Onsager's bound for 38 ions in a quartic trap

38 classical point ions move in three dimensions, each of charge q = 1. A pair at distance r has the energy qq′/r, and the trap gives each particle ρ⁴/4 − 2ρ²/2, where ρ is its distance from the centre. Enclose the lowest energy E₀.

Bounds are rounded outwards (lower ones down, upper ones up). Gaps come from the printed bounds.

Onsager's idea is to smear each charge over a ball of radius a. By Newton's theorem that can only lower the repulsions, and it adds the self-energy 3q²/(5a). The result is a charged fluid, whose energy is convex in its density, so it can't lie below the fluid's equilibrium.

Averaging over the ball takes ρ² to ρ² + (3/5)a² and ρ⁴ to ρ⁴ + 2a²ρ² + (3/7)a⁴. With a = 0.6 (the best in a scan by steps of 0.01), a ball in the well W = ρ⁴/4 − 2.36ρ²/2 thus has the true trap energy minus 0.24099. In equilibrium Gauss's law puts the charge y = ρ²W′ = ρ⁵ − 2.36ρ³ within ρ, so the fluid runs from ρ = 1.5362 to R = 2.32242, where y = 38. Its energy ∫ (y/ρ + W) dy is the rise of 0.694444ρ⁹ − 3.79286ρ⁷ + 5.01264ρ⁵ between them, which is 322.04 with the unrounded edges and coefficients. Correcting 38 trap energies, and removing 38 self-energies of 1.0000, gives E₀ ≥ 293.19. These other radii do worse:
a | coefficient of ρ²/2 | inner edge | outer edge | self-energy | lower bound
0.3 | −2.09 | 1.446 | 2.291 | 2 | 269.6
0.4 | −2.16 | 1.47 | 2.299 | 1.5 | 284.8
0.5 | −2.25 | 1.5 | 2.31 | 1.2 | 291.4
0.7 | −2.49 | 1.578 | 2.338 | 0.8571 | 291.7
0.8 | −2.64 | 1.625 | 2.355 | 0.75 | 287.9
1 | −3 | 1.732 | 2.399 | 0.6 | 274.9

The best of 300 numerical descents gives 293.19 ≤ E₀ ≤ 296.51. Its particles lie at these ρ:
fluid | crystal | 2a | median distance to the nearest particle
1.54–2.32 | 38 at 1.99 | 1.20 | 1.14

Overlapping balls account for under 0.1% of the gap (uncertified, from unrounded values): 60 pairs within 1.20, the closest at 1.14. The rest is the smeared crystal's energy above the fluid's. Relative to the correlation energy, 53.99, by which the crystal undercuts the 350.50 of a fluid in the true trap, the gap is 6.1%.